Two-electron density-matrix bounds for HNCHF with C–F at 2.3 Å, (8e, 8o)

The model geometry is planar Cs, with these bond lengths in Å: C–N 1.25; C–F 1.34; N–H1 1.02; C–H2 1.09. Angles: F–C–N 125°, H2–C–N 124°, H1–N–C 112°. Dihedral: F–C–N–H1 0°. From there C–F is set to 2.3 Å, the pieces moving rigidly. H is the Coulomb Hamiltonian of 8 electrons in the 8 natural orbitals of a ¹A′ CASSCF/cc-pVDZ solution, with 8 inner orbitals (7 a′, 1 a″) kept full. This finite model is defined by its integrals in double precision, and its lower bounds say nothing about the continuum.

Orbitals (Cs labels; main atomic weights):
1 (a′): σ(C–H2); C 2s 41%, H2 1s 33%
2 (a′): σ(C–N); N 2p 51%, C 2p 37%
3 (a″): π(C–N); N 2p 57%, C 2p 43%
4 (a′): σ(C–F); F 2p 66%, C 2p 23%
5 (a′): σ*(C–F); C 2p 39%, F 2p 34%
6 (a″): π*(C–N); C 2p 56%, N 2p 43%
7 (a′): σ*(C–N, C–H2); C 2p 44%, H2 1s 33%
8 (a′): σ*(C–N, C–H2); C 2s 29%, H2 1s 21%, C 2p 15%, non-valence 12%

The determinant Φ with occupations |22220000⟩ lies at −192.7120 hartree. E is H's lowest singlet eigenvalue, in millihartree (mEh) from there, and −E will be called the correlation energy. How closely does each positivity condition bound E, and what does it forbid?

Energy bounds are rounded outwards (lower ones down, upper ones up). The gaps and percentages that follow come from the printed numbers, and are rounded down where marked ≥.

⟨H⟩ is linear in the one- and two-electron density matrices (the moments), so its minimum under conditions that every state obeys is a lower bound, here certified in interval arithmetic. The minimizing moments are called the optimum. With annihilators a, occupations n = a†a and their total N, ⟨B†B⟩ ≥ 0 for any linear combination B of monomials aa (D), a†a† (Q) or a†a (G). For aaa (T1) or a†aa (T2), the three-electron terms cancel in ⟨B†B + BB†⟩ ≥ 0. The moments are spin-invariant, and obey the sum rules ⟨X(N − 8)⟩ = ⟨XS_z⟩ = 0 for X = 1 or a†a. So the 8 electrons form 10 singlet and 18 triplet pairs, as do the 8 holes. The 616 distinct moments fill blocks of these sizes.
operators | A′ | A″
D, Q, spin 0 | 24 | 12
D, Q, spin 1 | 16 | 12
G, spin 0 | 40 | 24
G, spin 1 | 40 | 24
T1, spin 1/2 | 94 | 74
T1, spin 3/2 | 26 | 30
T2, spin 1/2 | 288 | 224
T2, spin 3/2 | 120 | 104

H couples Φ by V = 230 mEh to a function with occupations |22202000⟩ that lies Δ = 470 above it, so those two alone reach about Δ/2 − √(V² + Δ²/4) = −94. Full CI (924 ¹A′ functions) gives a state Ψ with the leading weights |22220000⟩ 0.810, |22202000⟩ 0.129, |22020200⟩ 0.024, |21120110⟩ 0.0037, |22002200⟩ 0.0036, |21120101⟩ 0.0028 and occupations 1.980, 1.976, 1.926, 1.722, 0.285, 0.076, 0.019, 0.016. Ψ proves E ≤ −185.489 and is numerically exact, so a lower bound's gap to that is its own slack. Among cheaper upper bounds, CISD (87 functions) gives −167.9, CISDT (299 functions) gives −170.5 and CISDTQ (625 functions) gives −184.93.

In the ladder, Pauli caps each spin orbital at one electron. An eigenvalue is the least value of a condition's mean square over B with coefficients of norm 1, and the last column has those below −10⁻⁵ of the next two conditions, at each optimum.
conditions | E ≥ | gap | gap over −E | seconds | eigenvalues
D | −3905 | 3719.511 | 2005% | 0.1 | Q −3.0, G −12
D+Pauli | −3118 | 2932.511 | 1581% | 0.1 | Q −1.0, G −6.0
DQ | −577 | 391.511 | 211% | 0.1 | G −1.4, T1 −0.26
DG | −215.4 | 29.911 | 16% | 0.2 | Q −0.10, T1 −0.10
DQG | −202.86 | 17.371 | 9.4% | 0.2 | T1 −0.010, T2 −0.016
DQG+T1 | −191.33 | 5.841 | 3.1% | 0.5 | T2 −0.0032
DQG+T2 | −186.140 | 0.651 | 0.35% | 3.7 | T1 −0.00010
DQG+T1+T2 | −186.122 | 0.633 | 0.34% | 3.8 | –

D alone lets orbital 1 [σ(C–H2)] hold 3.78 electrons, and Pauli closes 21% of the D gap.

The D+Pauli optimum violates Q, for example on orbital 1 [σ(C–H2)]. For B = a†₁↑a†₁↓, B†B = (1−n₁↑)(1−n₁↓) = 1 − n₁↑ − n₁↓ + n₁↑n₁↓ has the mean 0.006 in Ψ, but −0.879 in that optimum. In all, Q closes 87% of the D+Pauli gap. Imposing this inequality alone gives E ≥ −3012, or 4.2% of the gain from Q.

The DQ optimum violates G, for example on orbitals 3 [π(C–N)], 4 [σ(C–F)], 5 [σ*(C–F)] and 6 [π*(C–N)]. Take B₁ = a†₆↓a₃↓, B₂ = a†₅↓a₄↓ and B₃ = a†₃↑a₆↑.
rounded mean of | Ψ | DQ
B₁†B₁ = n₃↓(1−n₆↓) = n₃↓ − n₃↓n₆↓ | 0.960 | 0.883
B₂†B₂ = n₄↓(1−n₅↓) = n₄↓ − n₄↓n₅↓ | 0.856 | 0.737
B₃†B₃ = (1−n₃↑)n₆↑ = n₆↑ − n₃↑n₆↑ | 0.035 | 0.117
B₁†B₂ = a†₃↓a₆↓a†₅↓a₄↓ = −a†₃↓a†₅↓a₆↓a₄↓ | 0.009 | −0.051
B₁†B₃ = a†₃↓a₆↓a†₃↑a₆↑ = a†₃↑a†₃↓a₆↓a₆↑ | −0.163 | −0.332
B₂†B₃ = a†₄↓a₅↓a†₃↑a₆↑ = −a†₃↑a†₄↓a₆↑a₅↓ | −0.017 | −0.231
For B = B₁ + B₂ + 3B₃, the last column gives ⟨B†B⟩ = 0.883 + 0.737 + 9×0.117 − 2×0.051 − 6×0.332 − 6×0.231 = −0.807, against 1.069 in Ψ. In all, G closes 96% of the DQ gap. Imposing this 3×3 block alone gives E ≥ −572, or 1.3% of the gain from G. All of G on these 4 orbitals gives E ≥ −546, or 8.3% of that gain.

The DG optimum violates Q, for example on orbitals 3 [π(C–N)], 4 [σ(C–F)] and 5 [σ*(C–F)]. Take B₁ = a†₅↑a†₅↓, B₂ = a†₄↑a†₄↓ and B₃ = a†₃↑a†₃↓.
rounded mean of | Ψ | DG
B₁†B₁ = (1−n₅↑)(1−n₅↓) = 1 − n₅↑ − n₅↓ + n₅↑n₅↓ | 0.852 | 0.811
B₂†B₂ = (1−n₄↑)(1−n₄↓) = 1 − n₄↑ − n₄↓ + n₄↑n₄↓ | 0.137 | 0.115
B₃†B₃ = (1−n₃↑)(1−n₃↓) = 1 − n₃↑ − n₃↓ + n₃↑n₃↓ | 0.029 | 0.015
B₁†B₂ = a₅↓a₅↑a†₄↑a†₄↓ = a†₄↑a†₄↓a₅↓a₅↑ | −0.340 | −0.332
B₁†B₃ = a₅↓a₅↑a†₃↑a†₃↓ = a†₃↑a†₃↓a₅↓a₅↑ | −0.007 | −0.057
B₂†B₃ = a₄↓a₄↑a†₃↑a†₃↓ = a†₃↑a†₃↓a₄↓a₄↑ | 0.003 | −0.042
For B = B₁ + 2B₂ + 2B₃, the last column gives ⟨B†B⟩ = 0.811 + 4×0.115 + 4×0.015 − 4×0.332 − 4×0.057 − 8×0.042 = −0.561, against 0.152 in Ψ. In all, Q closes 42% of the DG gap. Imposing this 3×3 block alone gives E ≥ −214.6, or 6.4% of the gain from Q. All of Q on these 3 orbitals gives E ≥ −209.4, or 48% of that gain.

The DQG optimum violates T1, for example on orbitals 3 [π(C–N)], 4 [σ(C–F)], 5 [σ*(C–F)] and 6 [π*(C–N)]. Take B₁ = a₅↑a₃↓a₃↑ and B₂ = a₆↑a₄↓a₃↑ (braces are anticommutators).
rounded mean of | Ψ | DQG
{B₁†, B₁} = n₃↑n₃↓n₅↑ + (1−n₃↑)(1−n₃↓)(1−n₅↑) = 1 − n₃↑ − n₃↓ − n₅↑ + n₃↑n₃↓ + n₃↑n₅↑ + n₃↓n₅↑ | 0.1580 | 0.1653
{B₂†, B₂} = n₃↑n₄↓n₆↑ + (1−n₃↑)(1−n₄↓)(1−n₆↑) | 0.0031 | 0.0002
{B₁†, B₂} = [n₃↑ + (1−n₃↑)]a†₃↓a†₅↑a₆↑a₄↓ = a†₃↓a†₅↑a₆↑a₄↓ | −0.0127 | −0.0268
In the last column the cross term's size exceeds the Cauchy–Schwarz limit √(0.1653×0.0002) = 0.0057. For B = B₁ + 4B₂, ⟨B†B + BB†⟩ = 0.1653 + 16×0.0002 − 8×0.0268 = −0.0459, against 0.1060 in Ψ. In all, T1 closes 66% of the DQG gap. Imposing this 2×2 block alone gives E ≥ −202.73, or 1.1% of the gain from T1. All of T1 on these 4 orbitals gives E ≥ −202.59, or 2.3% of that gain.

The DQG optimum violates T2, for example on orbitals 3 [π(C–N)], 4 [σ(C–F)], 5 [σ*(C–F)] and 6 [π*(C–N)]. Take B₁ = a†₄↓a₃↓a₃↑ and B₂ = a†₅↑a₆↑a₃↑.
rounded mean of | Ψ | DQG
{B₁†, B₁} = n₃↑n₃↓(1−n₄↓) + (1−n₃↑)(1−n₃↓)n₄↓ = n₄↓ + n₃↑n₃↓ − n₃↑n₄↓ − n₃↓n₄↓ | 0.1569 | 0.1650
{B₂†, B₂} = n₃↑(1−n₅↑)n₆↑ + (1−n₃↑)n₅↑(1−n₆↑) | 0.0036 | 0.0000
{B₁†, B₂} = [n₃↑ + (1−n₃↑)]a†₃↓a†₅↑a₆↑a₄↓ = a†₃↓a†₅↑a₆↑a₄↓ | −0.0127 | −0.0268
In the last column B₂ has a mean square of about zero, which by Cauchy–Schwarz leaves no room for such a cross term. For B = B₁ + 4B₂, ⟨B†B + BB†⟩ = 0.1650 + 16×0.0000 − 8×0.0268 = −0.0494, against 0.1129 in Ψ. In all, T2 closes 96% of the DQG gap. Imposing this 2×2 block alone gives E ≥ −202.68, or 1.1% of the gain from T2. All of T2 on these 4 orbitals gives E ≥ −202.40, or 2.8% of that gain.

T2 closes 89% of the DQG+T1 gap. Its eigenvalue −0.0032 at that optimum belongs to B = 0.52 n₆↑a₃↑ + 0.34 n₆↓a₃↑ − 0.21 a†₃↓a₆↓a₆↑ + 0.18 a†₆↓a₆↑a₃↓ − 0.18 n₃↓a₃↑ + …

The optima's moments, here and above, are uncertified. In this selection, n with no arrow counts both spins, and S is an orbital's spin.
rounded mean of | Ψ | DQG+T1+T2 | DQG+T1 | DQG | DQ
n₁ | 1.980 | 1.979 | 1.977 | 1.971 | 1.836
n₂ | 1.976 | 1.975 | 1.972 | 1.972 | 1.792
n₃ | 1.926 | 1.925 | 1.919 | 1.911 | 1.766
n₄ | 1.722 | 1.721 | 1.719 | 1.716 | 1.509
n₅ | 0.285 | 0.287 | 0.293 | 0.295 | 0.521
n₆ | 0.076 | 0.077 | 0.082 | 0.089 | 0.234
n₇ | 0.019 | 0.019 | 0.020 | 0.024 | 0.180
n₈ | 0.016 | 0.017 | 0.018 | 0.022 | 0.162
a†₅↑a†₅↓a₄↓a₄↑ | −0.340 | −0.340 | −0.341 | −0.343 | −0.263
a†₆↑a†₆↓a₃↓a₃↑ | −0.163 | −0.164 | −0.167 | −0.173 | −0.332
a†₇↑a†₇↓a₂↓a₂↑ | −0.041 | −0.042 | −0.045 | −0.057 | −0.174
S₃·S₆ | −0.008 | −0.007 | −0.008 | −0.007 | −0.002
S₂·S₇ | −0.004 | −0.004 | −0.004 | −0.005 | −0.010

So −186.122 ≤ E ≤ −185.489. CISD provably holds at least 167.9/202.86 ≥ 82.7% of the correlation energy by DQG, and 167.9/186.122 ≥ 90.2% by DQG+T1+T2.